The best order of 7 unequal ions in a linear harmonic trap

7 classical particles move on the x axis: 1 of kind A (charge q = 1, trap energy 0.5x²), 2 of kind B (charge q = 2, trap energy 0.5x²), 3 of kind C (charge q = 4, trap energy 0.5x²) and 1 of kind D (charge q = 6, trap energy 0.5x²). A pair at distance r adds qq′/r. Find the order in the ground state, and enclose its energy E₀.

Bounds, including the cost of other orders, are rounded outwards (lower ones down, upper ones up), and the closest rival's energy down and its slack up. Percentages come from the printed bounds.

Clusters first. Write each trap energy as kx²/2. The k total 7, so Lagrange's identity bounds the trap energy below by Σ_pairs kk′r²/14, and each pair can be minimized alone.
pair | number | energy | best r | minimum
AB | 2 | (1/14)r² + 2/r | 2.41 | 1.2447
AC | 3 | (1/14)r² + 4/r | 3.037 | 1.9759
AD | 1 | (1/14)r² + 6/r | 3.476 | 2.5892
BB | 1 | (1/14)r² + 4/r | 3.037 | 1.9759
BC | 6 | (1/14)r² + 8/r | 3.826 | 3.1365
BD | 2 | (1/14)r² + 12/r | 4.38 | 4.1100
CC | 3 | (1/14)r² + 16/r | 4.82 | 4.9790
CD | 3 | (1/14)r² + 24/r | 5.518 | 6.5243
So E₀ ≥ 74.53. The sum of a triple's three such pair energies has the minimum (certified as below) BAB 4.705 (×1), BAC 6.555 (×6), BAD 8.114 (×2), CAC 9.047 (×3), CAD 11.162 (×3), BBC 8.941 (×3), BBD 10.891 (×1), CBC 11.855 (×6), CBD 14.314 (×6), CCC 16.665 (×1), CCD 19.766 (×3). Each pair lies in 5 triples, and dividing the total by 5 gives E₀ ≥ 78.31. The 35 clusters of 4, divided by 10, give 83.11. The 21 clusters of 5, divided by 10, give 87.17.

In a fixed order each pair energy is convex in x′ − x, so it lies above its tangent at trial positions, a constant force qq′/r². The particles then decouple. With G the net force on one from the others, minimizing kx²/2 − Gx gives E ≥ E_trial − Σ (kx − G)²/(2k) for that whole order. Take CCBABCD at −4.76, −2.52, −0.96, −0.07, 0.82, 2.39, 5.11. For each later particle, a row gives the distance, the pair energy and the force on that particle.
C₁ | 2.24, 7.14286, 3.1888 | 3.8, 2.10526, 0.554 | 4.69, 0.85288, 0.1819 | 5.58, 1.43369, 0.2569 | 7.15, 2.23776, 0.313 | 9.87, 2.43161, 0.2464
C₂ | 1.56, 5.12821, 3.2873 | 2.45, 1.63265, 0.6664 | 3.34, 2.39521, 0.7171 | 4.91, 3.25866, 0.6637 | 7.63, 3.14548, 0.4123
B₃ | 0.89, 2.24719, 2.5249 | 1.78, 2.24719, 1.2625 | 3.35, 2.38806, 0.7129 | 6.07, 1.97694, 0.3257
A₄ | 0.89, 2.24719, 2.5249 | 2.46, 1.62602, 0.661 | 5.18, 1.1583, 0.2236
B₅ | 1.57, 5.09554, 3.2456 | 4.29, 2.7972, 0.652
C₆ | 2.72, 8.82353, 3.2439
particle | G | kx | slack
C₁ | −4.741 | −4.76 | 0.00018
C₂ | −2.558 | −2.52 | 0.00072
B₃ | −0.9847 | −0.96 | 0.00031
A₄ | −0.0363 | −0.07 | 0.00057
B₅ | 0.8638 | 0.82 | 0.00096
C₆ | 2.3523 | 2.39 | 0.00071
D₇ | 5.1039 | 5.11 | 1.9×10⁻⁵
The rows' pair energies sum to 16.20406 + 15.56021 + 8.85938 + 5.03151 + 7.89274 + 8.82353, and the trap adds 31.21555. The minimum for CCBABCD is therefore in [93.5835, 93.5870].

trial for CCBABCD | lower | upper | gap/E₀
equal spacing 1.6 from −4.8, matched to the equilibrium | 13 | 102 | 95%
equilibrium rounded to 0.1 | 93.31 | 93.62 | 0.33%
equilibrium rounded to 0.01 | 93.5835 | 93.5870 | 0.0037%
equilibrium rounded to 0.001 | 93.586601 | 93.586668 | 7.2×10⁻⁵%
Measured from the final upper bound, the cluster bounds leave 20%, 16%, 11% and 6.9%.

The closest rival, CCBBACD, taken at −4.81, −2.58, −1.02, 0.08, 0.96, 2.31, 5.05, has the unbalanced forces 0.018, −0.021, 0.001, 0.014, 0.019, 0.003, −0.024, so it can't go below its energy less its slack, 93.768 − 0.001 = 93.767. Certifying all 210 orders (up to reflection) at their equilibria, in interval arithmetic, took 0.4 s. The table has the lowest 14 and the highest two.
rank | order | spacings | E, at least
1 | CCBABCD | 2.23, 1.56, 0.89, 0.89, 1.56, 2.72 | 93.586663
2 | CCBBACD | 2.23, 1.56, 1.10, 0.88, 1.35, 2.73 | 93.768
3 | CCABBCD | 2.25, 1.35, 0.87, 1.10, 1.56, 2.71 | 93.848
4 | CCBACBD | 2.23, 1.57, 0.91, 1.19, 1.49, 2.39 | 94.85
5 | CBCABCD | 1.92, 1.46, 1.20, 0.91, 1.57, 2.71 | 95.04
6 | CCCABBD | 2.21, 1.90, 1.17, 0.91, 1.19, 2.39 | 95.09
7 | CCABCBD | 2.24, 1.36, 0.88, 1.42, 1.48, 2.38 | 95.19
8 | CBCBACD | 1.91, 1.45, 1.42, 0.88, 1.35, 2.73 | 95.29
9 | CCACBBD | 2.23, 1.38, 1.15, 1.40, 1.19, 2.38 | 95.54
10 | CCCBABD | 2.20, 1.90, 1.40, 0.85, 0.99, 2.40 | 95.55
11 | CBBACCD | 1.92, 1.17, 0.90, 1.16, 1.91, 2.70 | 95.60
12 | CCBCABD | 2.21, 1.57, 1.42, 1.12, 1.01, 2.40 | 95.64
13 | CBBCACD | 1.91, 1.17, 1.39, 1.16, 1.38, 2.72 | 95.82
14 | CCBBCAD | 2.21, 1.56, 1.11, 1.43, 1.14, 2.25 | 96.00
209 | ACCDCBB | 1.03, 1.78, 2.00, 1.98, 1.34, 1.25 | 115.75
210 | ABCDCCB | 0.83, 1.29, 1.96, 2.01, 1.81, 1.48 | 116.11
The first equilibrium's energy is at most 93.586664. So 93.586663 ≤ E₀ ≤ 93.586664, and the ground state is CCBABCD. Any inequivalent order costs at least 0.18 more, about 0.19% of E₀.